Casimir bounds for spins 1/2 on a decagonal bipyramid

All 12 sites have spin s = 1/2. H = Σ J Sᵢ·Sⱼ over 30 bonds:
J = 1 on the path 1–2–…–11, 1–10, 1–11, 1–12, 2–11, 2–12, 3–11, 3–12, 4–11, 4–12, 5–11, 5–12, 6–11, 6–12, 7–11, 7–12, 8–11, 8–12, 9–11, 9–12, 10–12
Bound E₀, the lowest of its 4096 energies, by splitting H into solvable pieces.

Bounds are rounded outwards (lower ones down, upper ones up). Gaps, the slack and its shares come from the printed numbers.

If H is a sum of pieces, E₀ is at least the sum of their lowest eigenvalues. S(A) sums the spins on the sites A, so S(A)² = Σ s(s+1) + 2Σ Sᵢ·Sⱼ. Two such spins of sizes a and b, coupled to c (written a ⊗ b → c), have S(A)·S(B) = [c(c+1) − a(a+1) − b(b+1)]/2. Images are under the 40 symmetries generated by (2 10)(3 9)(4 8)(5 7), (11 12) and (1 2 3 4 5 6 7 8 9 10).

Minimizing each bond, E₀ ≥ −30×(1/2)×(1/2 + 1) = −22.5. That would need S₁₁·S(1…10) = −10×0.75 = −7.5, below its minimum −3.

A star is a site with some of its neighbours. A linear program shares the couplings among stars:
  0.5 S₁₁·S(1…10) ≥ −0.5×(1/2)×(5 + 1) = −1.5; likewise S₁₂·S(1…10)
  0.5 S₁·S(2,10,11,12) ≥ −0.5×(1/2)×(2 + 1) = −0.75 [10 images]
Pairs in several pieces get their full J: 2×0.5 = 1 on 1–2, 1–11 (and pairs equivalent by symmetry). So E₀ ≥ −2×1.5 − 10×0.75 = −10.5. No weights do better: ⟨Sᵢ·Sⱼ⟩ = −0.45 on 1–2; −0.3 on 1–11 (and images) obeys all such inequalities at this energy. But it makes S(1,2,11)² = 2.25 + 2×(−0.45 − 2×0.3) = 0.15, below its minimum 0.75.

Adding triangles:
  0.25 S(1,2,11)² ≥ 0.25×(1/2)×(3/2) = 0.1875 [20 images]
Pairs in several pieces get their full J: 2×0.5 = 1 on 1–2, 1–11 (and pairs equivalent by symmetry). Subtract the squares' s(s+1) terms, 15×0.75 = 11.25. So E₀ ≥ 20×0.1875 − 11.25 = −7.5. Bicliques such as S(11,12)·S(1…10) gain nothing.

S(A)², S(B)² and S(A)·S(B) commute, so mixed pieces are solvable too, bonded or not:
  0.464 S₁₁·S(1…10) + 0.04 S(1…10)² is least at 1/2 ⊗ 2 → 3/2: 0.464×(−1.5) + 0.04×6 = −0.456 [2 images]
  −0.024 S₁·S(3,4,5,6,11) + 0.004 S(3,4,5,6,11)² is least at 1/2 ⊗ 3/2 → 2: −0.024×0.75 + 0.004×3.75 = −0.003 [40 images]
  −0.012 S₁·S(3,4,5,9,11) + 0.002 S(3,4,5,9,11)² is least at 1/2 ⊗ 3/2 → 2: −0.012×0.75 + 0.002×3.75 = −0.0015 [40 images]
  −0.012 S(1,5)·S(7,8,9,11) + 0.006 S(7,8,9,11)² is least at 1 ⊗ 1 → 2: −0.012×1 + 0.006×2 = 0 [20 images]
  0.332 S₁·S(2,10,11,12) + 0.042 S(2,10,11,12)² is least at 1/2 ⊗ 1 → 1/2: 0.332×(−1) + 0.042×2 = −0.248 [10 images]
  −0.108 S₁·S₃ ≥ −0.108×(1/2)×(1/2) = −0.027; likewise S₁·S₉, S₂·S₄, S₂·S₁₀, S₃·S₅, S₄·S₆, S₅·S₇, S₆·S₈, S₇·S₉ and S₈·S₁₀
  −0.84 S₁₁·S₁₂ ≥ −0.84×(1/2)×(1/2) = −0.21
Pairs in several pieces get their full J: 2×0.332 + 2×0.08 + 4×0.012 + 12×0.008 + 8×0.004 = 1 on 1–2; 0.084 + 2×0.08 + 2×0.012 + 8×0.008 + 4×0.004 − 12×0.012 − 4×0.024 − 0.108 = 0 on 1–3; 2×0.08 + 4×0.008 − 8×0.012 − 4×0.024 = 0 on 1–4; 2×0.08 + 8×0.004 − 8×0.012 − 4×0.024 = 0 on 1–5; 2×0.08 + 8×0.004 − 8×0.024 = 0 on 1–6; 0.464 + 0.332 + 2×0.084 + 3×0.012 + 8×0.008 + 8×0.004 − 4×0.012 − 2×0.024 = 1 on 1–11; 10×0.084 − 0.84 = 0 on 11–12 (and pairs equivalent by symmetry). Subtract the squares' s(s+1) terms, 4.16×0.75 = 3.12. So E₀ ≥ −2×0.456 − 40×0.003 − 40×0.0015 − 10×0.248 − 10×0.027 − 0.21 − 3.12 = −7.172.

Any state's mean energy bounds E₀ from above. A collinear state with 2, 4, 6, 8, 10 down frustrates 1–11, 1–12, 3–11, 3–12, 5–11, 5–12, 7–11, 7–12, 9–11, 9–12 and gives −20×0.25 + 10×0.25 = −2.5. In a coupled state Sᵢ acts as gᵢS(A) (projection theorem), with g = 1 at first. Joining A to B adds the energy K times the product S(A)·S(B), where K = Σ J gᵢgⱼ over the bonds between them:
  Align S(2,10) to 1: g = 1/2.
  Align S(3,5) to 1: g = 1/2.
  Align S(6,8) to 1: g = 1/2.
  Align S(11,12) to 1: g = 1/2.
  S₁ with S(2,10), 1/2 ⊗ 1 → 1/2: product (0.75 − 0.75 − 2)/2 = −1, K = 2×1×(1/2) = 1, energy −1; g scales by (0.75 − 1)/0.75 = −1/3 and 4/3.
  S(6,8) with S₇, 1 ⊗ 1/2 → 1/2: product (0.75 − 2 − 0.75)/2 = −1, K = 2×1×(1/2) = 1, energy −1; g scales by (2 − 1)/0.75 = 4/3 and −1/3.
  S(1,2,10) with S(6,7,8), 1/2 ⊗ 1/2 → 1: product (2 − 0.75 − 0.75)/2 = 0.25, K = 0, energy 0; g scales by 1/2 and 1/2.
  S(3,5) with S₄, 1 ⊗ 1/2 → 1/2: product (0.75 − 2 − 0.75)/2 = −1, K = 2×1×(1/2) = 1, energy −1; g scales by (2 − 1)/0.75 = 4/3 and −1/3.
  S(1,2,6,7,8,10) with S(11,12), 1 ⊗ 1 → 1: product (2 − 2 − 2)/2 = −1, K = 4×1×(−1/6)×(1/2) + 8×1×(1/3)×(1/2) = 1, energy −1; g scales by 1/2 and 1/2.
  S(1,2,6,7,8,10,11,12) with S₉, 1 ⊗ 1/2 → 1/2: product (0.75 − 2 − 0.75)/2 = −1, K = 2×1×(1/6) + 2×1×(1/4) = 5/6, energy −5/6; g scales by (2 − 1)/0.75 = 4/3 and −1/3.
  S(1,2,6…12) with S(3,4,5), 1/2 ⊗ 1/2 → 0: product (0 − 0.75 − 0.75)/2 = −0.75, K = 2×1×(2/9)×(2/3) + 4×1×(1/3)×(2/3) + 2×1×(−1/3)×(1/3) = 26/27, energy −13/18.
So E₀ ≤ −4×1 − 5/6 − 13/18 = −50/9, with S = 0.

method | certified E₀ | relative gap to −6.0922
30 bonds | ≥ −22.5000 | 269%
+ 2136 stars | ≥ −10.5000 | 72%
+ 20 triangles | ≥ −7.5000 | 23%
+ 1043 bicliques | ≥ −7.5000 | 23%
123 pieces as above | ≥ −7.1720 | 18%
best mixed pieces found on pairs, ≤ 6 connected sites, stars or bicliques (0.1 s) | ≥ −7.1591 | 18%
SDP, ⟨O†O⟩ ≥ 0 for O linear in the spins (7 moments, <0.1 s) | ≥ −11.2501 | 85%
SDP, O quadratic (83 moments, 0.2 s) | ≥ −6.2848 | 3.2%
collinear | ≤ −2.5000 | 59%
coupled | ≤ −5.5555 | 8.8%
diagonalization (blocks ≤ 297, <0.1 s) | −6.0923 to −6.0922 | 0

Uncertified ⟨Sᵢ·Sⱼ⟩, averaged over images, in the ground state (coupled state in brackets): −0.409 (−0.356) on 1–2, −0.100 (−0.100) on 1–11. The last split's slack, −6.0922 + 7.172 = 1.0798, divides among its pieces by how far their means in that state (from unrounded correlations) exceed their minima:
piece | mean | minimum | share with images
0.332 S₁·S(2,10,11,12) + 0.042 S(2,10,11,12)² | −0.210 | −0.248 | 35%
−0.024 S₁·S(3,4,5,6,11) + 0.004 S(3,4,5,6,11)² | 0.0038 | −0.003 | 25%
0.464 S₁₁·S(1…10) + 0.04 S(1…10)² | −0.384 | −0.456 | 13%
−0.012 S(1,5)·S(7,8,9,11) + 0.006 S(7,8,9,11)² | 0.0051 | 0 | 9%
−0.012 S₁·S(3,4,5,9,11) + 0.002 S(3,4,5,9,11)² | 0.0010 | −0.0015 | 9%
−0.108 S₁·S₃ | −0.0188 | −0.027 | 8%
−0.84 S₁₁·S₁₂ | −0.21 | −0.21 | 0%
Rounding makes the shares total 99%.

Diagonalization finds S = 0 for the ground state. It puts other total spins, led by 1, above −5.9760, so at least 0.1162 higher.